Ising chain, with J₁, J₂, K, L and h

An infinite chain has spins σ = ±1. The energy is the sum over i of w = J₁σᵢ₋₁σᵢ + J₂σᵢ₋₂σᵢ + Kσᵢ₋₃σᵢ₋₂σᵢ₋₁σᵢ + Lσᵢ₋₃σᵢ₋₁σᵢ − hσᵢ. Bound the least energy per site, E₀, over all sequences, for (J₁, J₂, K, L, h) = (2, 1, −1, 2, 2), (5, 9, 2, 8, 10) and (1, 1, 1, 1, 3).

A sequence is a walk v → v′ on 8 states, the last three symbols, and w(x) is the cost of appending x. For any function u, u(v′) − u(v) telescopes, so E₀ ≥ min [w + u(v′) − u(v)] over all steps. Any cycle's mean cost is an upper bound, and the best u reaches the minimum mean cycle.

For (2, 1, −1, 2, 2), no step is cheaper than appending + to +−−, so E₀ ≥ −2 − 1 − 1 − 2 − 2 = −8. Howard's policy iteration chooses one step p from each state, at first the cheapest. It keeps the best cycle, reroutes the states that miss it, and solves u(v) = w − (cycle mean) + u(v′) along p. The next round takes the steps of least w + u(v′). The table gives each round's p, after rerouting, and its u.

v | w(+) | w(−) | p₁ | u₁ | p₂ | u₂ | p₃ | u₃
+++ | 2 | −2 | − | −2 | − | 0 | − | 2/3
++− | −4 | 4 | + | −2 | + | −4/7 | + | 0
+−+ | 2 | −2 | − | 0 | − | 6/7 | − | 4/3
+−− | −8 | 8 | + | −8 | + | −30/7 | + | −4
−++ | 0 | 0 | + | 0 | + | 18/7 | − | 8/3
−+− | −2 | 2 | + | 0 | − | 2/7 | − | 2/3
−−+ | −4 | 4 | + | −2 | + | 8/7 | + | 4/3
−−− | −2 | 2 | + | −2 | + | 12/7 | + | 2

Gaps are relative to the full range of the energy per site, from the minimum to the maximum mean cycle, 17/3.
Round 1: repeating (−+) gives E₀ ≤ −2. The worst step, −+− → +−−, gives E₀ ≥ 2 − 8 = −6, a gap of 71%.
Round 2: repeating (−+−−+++) gives E₀ ≤ −18/7. The worst step, −++ → ++−, gives E₀ ≥ −4/7 − 18/7 = −22/7, a gap of 10%.
Round 3: repeating (+−−++−) gives E₀ ≤ −8/3. Take u = u₃. Then no excess Δ = w + u(v′) − u(v) + 8/3 is negative:

v | u | Δ(+) | Δ(−)
+++ | 2/3 | 14/3 | 0
++− | 0 | 0 | 8/3
+−+ | 4/3 | 6 | 0
+−− | −4 | 0 | 50/3
−++ | 8/3 | 2/3 | 0
−+− | 2/3 | 4/3 | 0
−−+ | 4/3 | 0 | 6
−−− | 2 | 0 | 14/3

Δ vanishes along +−− → −−+ → −++ → ++− → +−+ → −+− → +−−, which repeats (++−+−−), so E₀ = (K − J₁ − J₂ − 2L)/3 = −8/3. No other cycle ties. A cheapest fault, …(++−+−−) +++−+−− (++−+−−)…, pays 2/3 on −++ → +++. Now vary L alone. As E₀ is concave, certificates at the crossings and limits (not shown) prove the whole table.

a ground state | E₀ | range
(+) | L | L ≤ −4
(++−−+−) | (2L − 4)/3 | −4 ≤ L ≤ −1
(+−) | −2 | −1 ≤ L ≤ 1
(++−+−−) | (−4 − 2L)/3 | 1 ≤ L ≤ 16/7
(+++−+−−) | (−4 − 7L)/7 | L ≥ 16/7

For (5, 9, 2, 8, 10), no step is cheaper than appending + to +−−, so E₀ ≥ −5 − 9 + 2 − 8 − 10 = −30.

v | w(+) | w(−) | p₁ | u₁ | p₂ | u₂
+++ | 14 | −14 | − | 0 | − | 0
++− | −16 | 16 | + | 3 | + | 16/7
+−+ | −8 | 8 | + | 8 | − | 46/7
+−− | −30 | 30 | + | −23 | + | −146/7
−++ | −6 | 6 | + | 5 | + | 40/7
−+− | 4 | −4 | − | −16 | − | −92/7
−−+ | −20 | 20 | + | −4 | + | −18/7
−−− | −18 | 18 | + | −11 | + | −62/7

Gaps are relative to the full range, 208/7.
Round 1: repeating (−+++) gives E₀ ≤ −11. The worst step, +−+ → −+−, gives E₀ ≥ 8 − 16 − 8 = −16, a gap of 17%.
Round 2: repeating (−+−−+++) gives E₀ ≤ −82/7. Take u = u₂. Then no excess Δ = w + u(v′) − u(v) + 82/7 is negative:

v | u | Δ(+) | Δ(−)
+++ | 0 | 180/7 | 0
++− | 16/7 | 0 | 32/7
+−+ | 46/7 | 20/7 | 0
+−− | −146/7 | 0 | 376/7
−++ | 40/7 | 0 | 100/7
−+− | −92/7 | 248/7 | 0
−−+ | −18/7 | 0 | 148/7
−−− | −62/7 | 0 | 208/7

Δ vanishes along +−− → −−+ → −++ → +++ → ++− → +−+ → −+− → +−−, which repeats (+++−+−−), so E₀ = (−J₁ − J₂ − K − 7L − h)/7 = −82/7. No other cycle ties. A cheapest fault, …(+++−+−−) +++−+++−+−− (+++−+−−)…, pays 20/7 on +−+ → −++. Now vary J₂ alone.

a ground state | E₀ | range
(+−) | J₂ − 3 | J₂ ≤ −8
(+++−) | −11 | −8 ≤ J₂ ≤ 4
(+++−+−−) | (−73 − J₂)/7 | 4 ≤ J₂ ≤ 11
(+++−−) | (−27 − 3J₂)/5 | 11 ≤ J₂ ≤ 37/2
(++−−) | 2 − J₂ | J₂ ≥ 37/2

For (1, 1, 1, 1, 3), no step is cheaper than appending + to ++−, so E₀ ≥ −1 + 1 − 1 − 1 − 3 = −5.

v | w(+) | w(−) | p₁ | u₁
+++ | 1 | −1 | − | 0
++− | −5 | 5 | + | −2
+−+ | −3 | 3 | + | 0
+−− | −5 | 5 | + | −2
−++ | −3 | 3 | + | 0
−+− | −1 | 1 | + | 2
−−+ | −3 | 3 | + | 0
−−− | −5 | 5 | + | −2

Round 1: repeating (−+++) gives E₀ ≤ −3. Take u = u₁. Then no excess Δ = w + u(v′) − u(v) + 3 is negative:

v | u | Δ(+) | Δ(−)
+++ | 0 | 4 | 0
++− | −2 | 0 | 8
+−+ | 0 | 0 | 8
+−− | −2 | 0 | 8
−++ | 0 | 0 | 4
−+− | 2 | 0 | 0
−−+ | 0 | 0 | 8
−−− | −2 | 0 | 8

Δ vanishes along ++− → +−+ → −++ → +++ → ++−, which repeats (+++−), so E₀ = (−2K − L − h)/2 = −3. No other cycle ties. A cheapest fault, …(+++−) ++− (+++−)…, pays 4 on −++ → ++−. Now vary J₂ alone.

a ground state | E₀ | range
(+) | J₂ | J₂ ≤ −3
(+++−) | −3 | −3 ≤ J₂ ≤ 11/3
(+++−−) | (−4 − 3J₂)/5 | 11/3 ≤ J₂ ≤ 9/2
(++−−) | 1 − J₂ | J₂ ≥ 9/2